Two-mode Rabi model: sixth level of a sector

A doublet (σz = ±1, σ₊ = σ₋† = |↑⟩⟨↓|) couples to untruncated oscillators a and b. In units of a's quantum,
H = a†a + 0.75b†b + 1.5σz + 0.4(ab + a†b†)(σ₊ + σ₋).
Enclose the sixth-lowest eigenvalue E among the states that H connects to |1,0,↓⟩ (one quantum in a, none in b).

Bounds are rounded outwards (lower ones down, upper ones up). Gaps come from the printed numbers.

abσ₊ annihilates |1,0,↓⟩, and a†b†σ₊ and a†b†σ₋ alternately generate |1,0,↓⟩, |2,1,↑⟩, |3,2,↓⟩, |4,3,↑⟩, |5,4,↓⟩, …. In this chain d(n) = ⟨n|H|n⟩ and β(n) = ⟨n−1|H|n⟩², counting sites from 0.
|2j+1,2j,↓⟩: d(2j) = (2j+1) + 0.75(2j) − 1.5 = 3.5j − 0.5, β(2j) = 0.16(2j+1)(2j).
|2j+2,2j+1,↑⟩: d(2j+1) = (2j+2) + 0.75(2j+1) + 1.5 = 3.5j + 4.25, β(2j+1) = 0.16(2j+2)(2j+1).
Thus d = −0.5, 4.25, 3, 7.75, 6.5, 11.25, 10, 14.75, … and β = 0, 0.32, 0.96, 1.92, 3.2, 4.8, 6.72, 8.96, ….

For any weight q > 0, a link can lower the energy by at most qψ(n)² + (β/q)ψ(n−1)², by a completed square. So H ≥ diag R, with R(n) = d(n) − q(n) − β(n+1)/q(n+1) and q(0) = 0. For the tail, q(2j) = 0.4(2j+1) and q(2j+1) = 0.5(2j+2) give, for n ≥ 1,
R(2j) = 3.5j − 0.5 − 0.4(2j+1) − 0.32(2j+1) = 2.06j − 1.22,
R(2j+1) = 3.5j + 4.25 − 0.5(2j+2) − 0.4(2j+2) = 1.7j + 2.45.
Beyond site 14, R(n) ≥ R(15) = 14.35 ≥ x = 8.902, so there the pivots of H − x, eliminated inwards by p(n) = d(n) − x − β(n+1)/p(n+1), are at least q(n). From q(15) = 8, rounding down:
p(14): 15.098 − 38.4/8 → 10.298
p(13): 16.348 − 33.6/10.298 → 13.085
p(12): 11.598 − 29.12/13.085 → 9.372
p(11): 12.848 − 24.96/9.372 → 10.184
p(10): 8.098 − 21.12/10.184 → 6.024
p(9): 9.348 − 17.6/6.024 → 6.426
p(8): 4.598 − 14.4/6.426 → 2.357
p(7): 5.848 − 11.52/2.357 → 0.96
p(6): 1.098 − 8.96/0.96 → −8.236
p(5): 2.348 + 6.72/8.236 → 3.163
p(4): −2.402 − 4.8/3.163 → −3.92
p(3): −1.152 + 3.2/3.92 → −0.336
p(2): −5.902 + 1.92/0.336 → −0.188
p(1): −4.652 + 0.96/0.188 → 0.454
p(0): −9.402 − 0.32/0.454 → −10.107
With five negative pivots, Sylvester's law of inertia allows at most five levels below x, so E ≥ 8.902.

Cutting the chain after site 14 can only raise each level (Ritz). At x = 8.904, rounding up:
p(14): 15.096 → 15.096
p(13): 16.346 − 33.6/15.096 → 14.121
p(12): 11.596 − 29.12/14.121 → 9.534
p(11): 12.846 − 24.96/9.534 → 10.229
p(10): 8.096 − 21.12/10.229 → 6.032
p(9): 9.346 − 17.6/6.032 → 6.429
p(8): 4.596 − 14.4/6.429 → 2.357
p(7): 5.846 − 11.52/2.357 → 0.959
p(6): 1.096 − 8.96/0.959 → −8.247
p(5): 2.346 + 6.72/8.247 → 3.161
p(4): −2.404 − 4.8/3.161 → −3.922
p(3): −1.154 + 3.2/3.922 → −0.338
p(2): −5.904 + 1.92/0.338 → −0.223
p(1): −4.654 + 0.96/0.223 → −0.349
p(0): −9.404 + 0.32/0.349 → −8.487
Six are negative, so E < 8.904.

Likewise, with more digits and enough sites to converge, for levels 1 to 7:
level | uncoupled | lower | upper
1 | −0.5 | −0.5707 | −0.5706
2 | 3 | 2.1602 | 2.1603
3 | 4.25 | 4.4727 | 4.4728
4 | 6.5 | 4.9658 | 4.9659
5 | 7.75 | 7.0948 | 7.0949
6 | 10 | 8.9031 | 8.9032
7 | 11.25 | 9.7355 | 9.7356
Levels 3 and 4 stay at least 0.493 apart.

Levels 5 to 7 have the mean spacing D ≈ 1.32. Each row is a separate certificate, whose pivots keep more digits than the worked ones.
last site kept | lower (pivots) | upper (chain cut there) | gap/D | time
5 | 4.96 (tail) | 12.22 | 5.5 | 4 ms
7 | 7.02 (tail) | 9.13 | 1.6 | 6 ms
9 | 8.84 | 8.97 | 0.098 | 5 ms
12 | 8.9000 | 8.9049 | 0.0037 | 6 ms
15 | 8.903103 | 8.903135 | 2.4e-5 | 7 ms
18 | 8.903124973 | 8.903125054 | 6.1e-8 | 5 ms
(tail): set by the least R further out.

The uncertified eigenvector's largest weights are 56% on |4,3,↑⟩, 12% on |5,4,↓⟩ and 11% on |9,8,↓⟩, with ⟨a†a⟩ ≈ 5.39, ⟨b†b⟩ ≈ 4.39 and ⟨σz⟩ ≈ 0.427.